A local average in the hard-core lattice gas on a three-dimensional net with coordination 4

The infinite net has sites A, B, C and D in each cell (x,y,z). The bonds are A–C, A–C(0,0,−1), A–D, A–D(0,0,−1), B–C, B–C(0,1,0), B–D(−1,0,0), B–D(−1,0,−1) and their translates, where a bare letter means cell 0. Each site holds n = 0 or 1 particles. The Boltzmann weight has a factor (1 − nᵢnⱼ) for each bond and (1/3)^nᵢ for each site. Bound ⟨nᵢ⟩ on site D, averaged over the lattice's symmetries, in any periodic Gibbs state.

Bounds are rounded outwards (lower ones down, upper ones up), and the gaps between them come from the printed numbers.

Averaging over lattice symmetries keeps a state Gibbs. In a Gibbs state any finite set of free sites has Boltzmann probabilities given its boundary (the Dobrushin–Lanford–Ruelle equations), but the boundary's distribution is unknown. So any quantity's average lies between its least and greatest conditional mean, and terms that average to zero by symmetry may be added to it first. The tables give these conditional means, with one boundary state for each distinct row of means, and in each ⟨X⟩ is the wanted average. Boundary states that break an exclusion, or leave the free sites no allowed state, cannot occur and are left out.

Let site 0 = A be free, with the boundary 1 = C, 2 = C(0,0,−1), 3 = D, 4 = D(0,0,−1). Take X = n₀ and Y = (n₃ + n₄)/2. By symmetry ⟨X⟩ = ⟨Y⟩.
boundary | odds 0:1 | X | Y | X − (X − Y) | X − (1/5)(X − Y)
0000 | 3:1 | 1/4 | 0 | 0 | 1/5
0001 | 1:0 | 0 | 1/2 | 0.500 | 0.100
0011 | 1:0 | 0 | 1 | 1.000 | 1/5
0100 | 1:0 | 0 | 0 | 0 | 0
X − (X − Y) is least at 0000 and 0100, so ⟨X⟩ ≥ 0. X − (1/5)(X − Y) is greatest at 0000 and 0011, so ⟨X⟩ ≤ 1/5.

Let sites 0 = D(0,0,−1) and 1 = A be free, with the boundary 2 = A(0,0,−1), 3 = B(1,0,−1), 4 = B(1,0,0), 5 = C, 6 = C(0,0,−1), 7 = D. Take X = (n₀ + n₁)/2 and Y = (n₂ + n₇)/2. By symmetry ⟨X⟩ = ⟨Y⟩.
boundary | odds 00:01:10 | X | Y | X − (X − Y) | X − (1/8)(X − Y)
000000 | 3:1:1 | 1/5 | 0 | 0 | 7/40
000001 | 3:0:1 | 1/8 | 1/2 | 0.500 | 0.172
000010 | 3:0:1 | 1/8 | 0 | 0 | 0.109
001010 | 1:0:0 | 0 | 0 | 0 | 0
010001 | 1:0:0 | 0 | 1/2 | 0.500 | 0.063
100001 | 1:0:0 | 0 | 1 | 1.000 | 0.125
X − (X − Y) is least at 000000, 000010 and 001010, so ⟨X⟩ ≥ 0. X − (1/8)(X − Y) is greatest at 000000, so ⟨X⟩ ≤ 7/40.

Using every such identity gives a linear program for the boundary states' probabilities. Each row below adds one set of free sites, which replaces any that it contains. Gaps are relative to |⟨nᵢ⟩|, which is 0.140 at the last row's midpoint.
region added | unknowns | ⟨nᵢ⟩ ≥ | ⟨nᵢ⟩ ≤ | gap | time
each single site | 19 | 0.099 | 0.200 | 72% | 0.01 s
D(0,0,−1), A | 30 | 0.099 | 0.163 | 46% | 0.01 s
C(0,0,−1), A | 57 | 0.121 | 0.150 | 21% | 0.02 s
B, C | 81 | 0.124 | 0.149 | 18% | 0.03 s
A, D, A(0,0,1) | 102 | 0.131 | 0.149 | 13% | 0.03 s
A, C, A(0,0,1) | 126 | 0.132 | 0.149 | 12% | 0.04 s
D(0,0,−1), A, D, A(0,0,1) | 162 | 0.132 | 0.147 | 11% | 0.04 s
A, D, A(0,0,1), D(0,0,1), A(0,0,2) | 240 | 0.133 | 0.147 | 10% | 0.07 s
D(0,0,−1), A, D, A(0,0,1), D(0,0,1), A(0,0,2) | 384 | 0.133 | 0.147 | 10% | 0.2 s
A, D, A(0,0,1), D(0,0,1), A(0,0,2), D(0,0,2), A(0,0,3) | 684 | 0.133 | 0.147 | 10% | 1 s

In row 9, the range is [0.000, 0.251] from one region and its own symmetries alone, [0.123, 0.162] with identities between single sites and [0.132, 0.149] with those between pairs. With the weight (1/3)^(nᵢ) changed to w^(nᵢ), row 9 gives [0.078, 0.081] at w = 1/8, [0.103, 0.110] at w = 1/5, [0.155, 0.181] at w = 1/2 and [0.171, 0.208] at w = 2/3.